Three spin-½ fermions in a tilted lattice of three wells, in one dimension

Three spin-½ fermions (ħ = m = 1) move in the continuum between hard walls at x = ±3, in the potential v(x) = −2 cos(πx) + 0.5x. They have the softened dipolar repulsion w(r) = 1/(r² + 1)^(3/2). E is the lowest doublet, and E′ the lowest quartet.

Bounds, including those on w, one-particle levels and Onsager's cost, are rounded outwards (lower ones down, upper ones up). Gaps and the percentage recovered come from the printed numbers.

The lowest one-particle levels are:
orbital | free wavenumber | energy to first order in v | certified at least
1 | (1/6)π | 0.137 + 0 | −1.008
2 | (1/3)π | 0.548 + 0 | −0.150
3 | (1/2)π | 1.234 − 1.000 | 0.940
4 | (2/3)π | 2.193 + 0 | 2.326
Dropping w gives E ≥ −2 × 1.008 − 0.150 = −2.166, and w ≥ w(6) ≥ 0.004 for each of three pairs raises that to −2.154.

Onsager: w is positive definite, so the three particles with countercharges 0.7, 1 and 0.9 at −2.25, −1.75 and 0 have energy ≥ 0, self-terms included. In place of their repulsion, v gains 0.7w(|x + 2.25|) + w(|x + 1.75|) + 0.9w(|x|), at a cost of ½(3 + 0.7² + 1² + 0.9²)w(0) + 0.7w(0.5) + 0.9w(1.75) + 0.63w(2.25) ≤ 3.303. The new levels give E ≥ 2 × 0.432 + 0.794 − 3.303 = −1.645, recovering 51% of w's effect (about 1.03).

A preliminary trial state gives E ≤ −1.13. Bazley's inequality w ≥ P[P(w + c)⁻¹P]⁻¹P − c holds for any projection P and shift c > 0. If P keeps the orbital products with energy under the cutoff −1.13 + 3c, all others stay at or above −1.13, and a finite matrix gives the bound. Projected singly, the pairs in the orbitals (1,1,2), even or odd under exchange, would trade means for harmonic means:
pair | number | ⟨w⟩ | 1/⟨1/(w + 0.3)⟩ − 0.3
(1,1) even | 1 | 0.741 | 0.653
(1,2) odd | 1.5 | 0.172 − 0.038 ≈ 0.134 | 0.113
(1,2) even | 0.5 | 0.172 + 0.038 ≈ 0.210 | 0.144
First order is about −2.166 + 0.741 + 1.5 × 0.134 + 0.5 × 0.210 ≈ −1.119. The cutoff −0.23 keeps three doublets and gives −1.216. The best trial state's main configurations in the first eight orbitals have these uncertified weights.
orbitals | energy | in that matrix's lowest state | in the best trial state
(1,1,2) | −2 × 1.008 − 0.150 = −2.166 | 0.9978 | 0.9923
(1,1,3) | −2 × 1.008 + 0.940 = −1.076 | 0.0022 | 0.0036
(1,1,4) | −2 × 1.008 + 2.326 = 0.310 | left out | 0.0026
(1,2,3) | −1.008 − 0.150 + 0.940 = −0.218 | left out | 0.0002
all others | – | under 0.0005 | 0.0013

Rayleigh–Ritz gives upper bounds, and gaps are relative to w's effect, 1.03.
c | cutoff | states | lower | upper | gap | time
0.3 | −0.23 | 3 | −1.216 | −1.121 | 9.2% | 20 ms
1 | 1.87 | 12 | −1.162 | −1.130 | 3.1% | 30 ms
2 | 4.87 | 32 | −1.146 | −1.133 | 1.3% | 30 ms
5 | 13.87 | 149 | −1.13725 | −1.13679 | 0.045% | 40 ms
10 | 28.87 | 456 | −1.136931 | −1.136911 | 0.0019% | 0.11 s
So −1.136931 ≤ E ≤ −1.136911. The trial state has ⟨Σw⟩ ≈ 1.01 and largest natural occupations 1.999, 1.000, 0.001, under 0.001.

The same method encloses the other state.
state | bound without w | main orbitals and weight | lower | upper | minus E
lowest quartet | −0.218 | (1,2,3), over 99% | 0.0684130 | 0.0684186 | [1.2053240, 1.2053496]

Other repulsions give:
w | E | E′ − E
0.1/(r² + 1)^(3/2) | [−2.06036, −2.06035] | [1.87263, 1.87265]
0.25/(r² + 1)^(3/2) | [−1.90441, −1.90440] | [1.76009, 1.76012]
0.5/(r² + 1)^(3/2) | [−1.64635, −1.64634] | [1.57371, 1.57373]
1.5/(r² + 1)^(3/2) | [−0.63685, −0.63680] | [0.84356, 0.84362]